Electron capture from hydrogen (n = 2) into Si¹³⁺ (n = 17)

An electron in ℝ³ has H = −½Δ − 14/r_A − 1/r_B in atomic units, with A and B fixed R apart. In ξ = (r_A+r_B)/R and η = (r_B−r_A)/R, the level 17vπ of SiH¹⁴⁺ has axial angular momentum m = 1, no node in ξ and 15 nodes in η, and 18wπ has one more in η (the names are those of the united atom). How close do their energies E come for 50 ≤ R ≤ 63?

Bounds are rounded outwards (lower ones down, upper ones up). Percentages and the tables' bounds on the gap come from the printed numbers.

A's n = 17 parabolic state with n₁ = 0, n₂ = 15 has E ≈ −0.3391 − 1/R − 765/(28R²) − 783.0/R³, and B's n = 2 state with n₂ = 0 has E ≈ −1/8 − 14/R + 84/R³. To order 1/R these uncertified curves meet at 13/(495/2312) = 60.7, and with all their terms at 57.3. Their combinations have 15 + 0 = 15 or 16 nodes in η.

With E = −2p²/R², 2r_Ar_B(H−E) is the sum of X = −∂(ξ²−1)∂ + 1/(ξ²−1) + p²(ξ²−1) − 15Rξ on ξ > 1 and Y = −∂(1−η²)∂ + 1/(1−η²) + p²(1−η²) − 13Rη on |η| < 1. Both levels use X's lowest eigenvalue α, with Y's 16th or 17th β. Those never coincide, so 17vπ and 18wπ can't cross. As α + β grows with p and vanishes at a level, the level is above a trial energy exactly when α + β > 0 there. On Laguerre and Legendre series, X and Y are diagonal plus a sum of squares. Dropping the squares beyond a cut gives exact floors under α and β, and zeroing the coefficients beyond it gives ceilings.
At R = 56.2 and p = 24.35, 17vπ has α ≤ −785.7 and β ≤ 785.3, so α + β ≤ −0.4, and 18wπ has α ≥ −785.8 and β ≥ 786.1, so α + β ≥ 0.3. In Y, 592.9(1−η²) − 730.6η crests at η = −0.62 with the value 818.0, 32.7 above 17vπ's β ≈ 785.3, so the electron has to tunnel from B to A.

At 56.2, cuts at N Laguerre and L Legendre terms give:
N | L | 17vπ | 18wπ | apart by at least | time
3 | 29 | [−1.10, −0.35] | [−0.88, −0.32] | overlap | 30 ms
3 | 32 | [−0.669, −0.374] | [−0.578, −0.345] | overlap | 30 ms
4 | 35 | [−0.529, −0.375] | [−0.465, −0.361] | overlap | 30 ms
4 | 38 | [−0.3828, −0.3754] | [−0.3759, −0.3716] | overlap | 30 ms
4 | 41 | [−0.3770, −0.3758] | [−0.3756, −0.3746] | 0.0002 | 30 ms
5 | 45 | [−0.37598, −0.37596] | [−0.37484, −0.37482] | 0.00112 | 50 ms

From 50 to 63 the two trade places. The last column has each one's probability (uncertified) of being on B's side of the crest in Y's potential.
R | 17vπ | 18wπ | gap ≤ | on B
50 | [−0.408, −0.407] | [−0.387, −0.386] | 0.022 | 0.96, 0.06
55.5 | [−0.3788, −0.3787] | [−0.3763, −0.3762] | 0.0026 | 0.90, 0.09
56 | [−0.3767, −0.3766] | [−0.3754, −0.3753] | 0.0014 | 0.68, 0.32
56.2 | [−0.375968, −0.375967] | [−0.374827, −0.374826] | 0.00115 | 0.44, 0.56
56.5 | [−0.3753, −0.3752] | [−0.3738, −0.3737] | 0.0016 | 0.14, 0.86
57 | [−0.3745, −0.3744] | [−0.3717, −0.3716] | 0.0029 | 0.03, 0.97
63 | [−0.368, −0.367] | [−0.348, −0.347] | 0.021 | <0.01, >0.99

A table says nothing between its rows, but the product RE falls as R grows, by the virial theorem. So on a stretch [x, y] the gap is at least (y × 18wπ's floor at y − x × 17vπ's ceiling at x)/y. For instance,
on [59.9, 63], (59.9×0.37 − 63×0.348)/63 ≥ 0.00379;
on [58.3, 59.9], (58.3×0.372 − 59.9×0.36)/59.9 ≥ 0.00206;
on [57.4, 58.3], (57.4×0.3738 − 58.3×0.3662)/58.3 ≥ 0.00182;
on [56.242, 56.34], (56.242×0.37584 − 56.34×0.37437)/56.34 ≥ 0.000816;
on [56.15, 56.242], (56.15×0.37612 − 56.242×0.3747)/56.242 ≥ 0.000804;
on [56.05, 56.15], (56.05×0.37646 − 56.15×0.37498)/56.15 ≥ 0.000809;
on [52.9, 54.52], (52.9×0.3914 − 54.52×0.3779)/54.52 ≥ 0.00186;
on [50, 52.9], (50×0.4071 − 52.9×0.3808)/52.9 ≥ 0.00398.
16 stretches prove a gap of at least 0.000700, 30 stretches (1.3 s) prove 0.00105, and 56 stretches (2.7 s) prove 0.00112. So the least gap is in [0.00112, 0.00115], which fixes it to 2.7%; its top end is 0.92% of hydrogen's n = 2 binding energy.

The slopes of the two series differ by 13/R² − 54.6/R³ − 2601/R⁴ = 0.00355 at R = 56.2. With that, Landau–Zener theory (no bound) gives even odds of capture in one passage at the radial speed π(0.00115)²/(2 ln 2 × 0.00355) = 0.00084.